Testing a local energy with a kink for a quadratic-plus-quartic potential on the line

(a) A particle on the line has H = −d²/dx² + V with V = 9x⁴ − 4x² (ħ²/2m = 1). E₀ is its lowest energy. It is claimed that ξ = exp(2|x| − 149x²/60) has Hξ/ξ ≥ C = 29/30 for x ≠ 0, and hence that E₀ ≥ C. Check the argument and its conclusion.
(b) As in (a), with V = 9x⁴ − 9x², ξ = exp(2|x| − 39x²/20) and C = −1/10.

Bounds are rounded outwards (lower ones down, upper ones up), and energy variances are rounded up. Gaps and percentages come from the rounded numbers as printed.

(a) The ground state has no node, so work among even states. By symmetry all formulas are written for x > 0.

With W = −ξ′/ξ = 149x/30 − 2 and U = V + W′ − W²,
  W′ = 149/30 and W² = 22201x²/900 − 298x/15 + 4
  U = 9x⁴ − 25801x²/900 + 298x/15 + 29/30
  U − 29/30 = 9x⁴ − 25801x²/900 + 298x/15 = 9x²(x − 1)² + 18x(x − 21/20)² + 119x²/900 + 13x/600 ≥ 0
so the premise is right. But W jumps from 2 to −2 at the origin, which adds −4δ(x) to U. The argument proves only H + 4δ(x) ≥ 29/30.

For real W(x), integrating ‖ψ′ + Wψ‖² by parts gives H = A†A + U, with A = d/dx + W and U = V + W′ − W² (W(0) = 0 leaves no boundary term). As A†A ≥ 0, E₀ ≥ inf U, and a number lies under U if the difference can be written with no negative term. With W = bx² + ax, U = (9 − b²)x⁴ − 2abx³ − (a² + 4)x² + 2bx + a, and inf U is largest near a = 1.12 and b = 1.46. For W = 4x²/3 + 7x/6,
  W′ = 8x/3 + 7/6 and W² = 16x⁴/9 + 28x³/9 + 49x²/36
  U = 65x⁴/9 − 28x³/9 − 193x²/36 + 8x/3 + 7/6
  U − 31/30 = 65x⁴/9 − 28x³/9 − 193x²/36 + 8x/3 + 2/15 = x(x − 2/3)²(65x/9 + 176/27) + (13/108)(x − 1)² + 5x/486 + 7/540 ≥ 0
so E₀ ≥ 31/30 > 1.033. That exceeds C, so the conclusion happens to be true.

Upper bound. The mean energy of any trial state is at least E₀. The state ψ = e^(−ax²/2) has ⟨xⁿ⁺²⟩/⟨xⁿ⟩ = (n + 1)/(2a), and kinetic energy a/2. So ⟨H⟩ = a/2 + 27/(4a²) − 2/a, which has a minimum near a = 2.56, and a = 5/2 gives E₀ ≤ 5/4 + 27/25 − 4/5 = 153/100 = 1.53.

A more flexible state does better. Take ψ = (1 + 4x²/3)φ with φ = e^(−2x²), so that ψ′/φ = −16x³/3 − 4x/3. Averaging over the normalized φ², ⟨xⁿ⁺²⟩/⟨xⁿ⟩ = (n + 1)/8, so ⟨x²⟩ = 1/8, ⟨x⁴⟩ = 3/64, ⟨x⁶⟩ = 15/512 and ⟨x⁸⟩ = 105/4096. Then
  norm = ⟨16x⁴/9 + 8x²/3 + 1⟩ = 1/12 + 1/3 + 1 = 17/12
  kinetic = ⟨256x⁶/9 + 128x⁴/9 + 16x²/9⟩ = 5/6 + 2/3 + 2/9 = 31/18
  potential = ⟨16x⁸ + 152x⁶/9 − 5x⁴/3 − 4x²⟩ = 105/256 + 95/192 − 5/64 − 1/2 = 251/768
and E₀ ≤ (31/18 + 251/768)/(17/12) = 4721/3264 < 1.447.

So 1.033 ≤ E₀ ≤ 1.447, a gap of 22% of the zero-point energy (1.88). Numerically (uncertified) E₀ ≈ 1.4381. On the same scale the lower bound misses it by 22%, and the upper bounds 1.530 and 1.447 by 4.9% and 0.47%. C ≈ 0.9667 lies below the numerical E₀ by 25% of that scale.

(b) With W = −ξ′/ξ = 39x/10 − 2 and U = V + W′ − W²,
  W′ = 39/10 and W² = 1521x²/100 − 78x/5 + 4
  U = 9x⁴ − 2421x²/100 + 78x/5 − 1/10
  U + 1/10 = 9x⁴ − 2421x²/100 + 78x/5 = 9x²(x − 1)² + 18x(x − 369/400)² + 22551x/80000 ≥ 0
so the premise is right. But W jumps from 2 to −2 at the origin, which adds −4δ(x) to U. The argument proves only H + 4δ(x) ≥ −1/10.

Let E₁ be the next level in this sector. The harmonic potential V₀ = 9x² has levels eₙ = 3(4n + 1). Since
  V − V₀ + 9 = 9x⁴ − 18x² + 9 = 9(x² − 1)² ≥ 0
min–max gives E₁ ≥ 15 − 9 = 6. If E₁ ≥ ρ, then (H − E₀)(H − ρ) ≥ 0, so a state of mean energy η < ρ and variance σ² gives Temple's bounds η − σ²/(ρ − η) ≤ E₀ ≤ η.

For ψ = (1 + 4x²/3 − x⁴/3)φ with φ = e^(−3x²/2), Hψ = (−3x⁸ + 18x⁶ − 24x⁴ + 6x² + 1/3)φ. Averaging over the normalized φ², ⟨xⁿ⁺²⟩/⟨xⁿ⟩ = (n + 1)/6, so ⟨x²⟩ = 1/6, ⟨x⁴⟩ = 1/12, ⟨x⁶⟩ = 5/72, ⟨x⁸⟩ = 35/432, ⟨x¹⁰⟩ = 35/288, ⟨x¹²⟩ = 385/1728, ⟨x¹⁴⟩ = 5005/10368 and ⟨x¹⁶⟩ = 25025/20736. Then
  ‖ψ‖² = ⟨x⁸/9 − 8x⁶/9 + 10x⁴/9 + 8x²/3 + 1⟩ = 35/3888 − 5/81 + 5/54 + 4/9 + 1 = 5771/3888
  (ψ, Hψ) = ⟨x¹² − 10x¹⁰ + 29x⁸ − 16x⁶ − 145x⁴/9 + 58x²/9 + 1/3⟩ = 385/1728 − 175/144 + 1015/432 − 10/9 − 145/108 + 29/27 + 1/3 = 179/576
  ‖Hψ‖² = ⟨9x¹⁶ − 108x¹⁴ + 468x¹² − 900x¹⁰ + 790x⁸ − 276x⁶ + 20x⁴ + 4x² + 1/9⟩ = 25025/2304 − 5005/96 + 5005/48 − 875/8 + 13825/216 − 115/6 + 5/3 + 2/3 + 1/9 = 6251/6912
so η = (179/576)/(5771/3888) = 4833/23084 and σ² = (6251/6912)/(5771/3888) − (4833/23084)² < 0.566. Thus E₀ ≥ 4833/23084 − 0.566/(6 − 4833/23084) > 0.111. That exceeds C, so the conclusion happens to be true.

So 0.111 ≤ E₀ ≤ 0.210, a gap of 4.1% of the zero-point energy (2.43). Numerically (uncertified) E₀ ≈ 0.1846. On the same scale the lower bound misses it by 3.0%, and the upper by 1.0%. C = −0.1 lies below the numerical E₀ by 12% of that scale.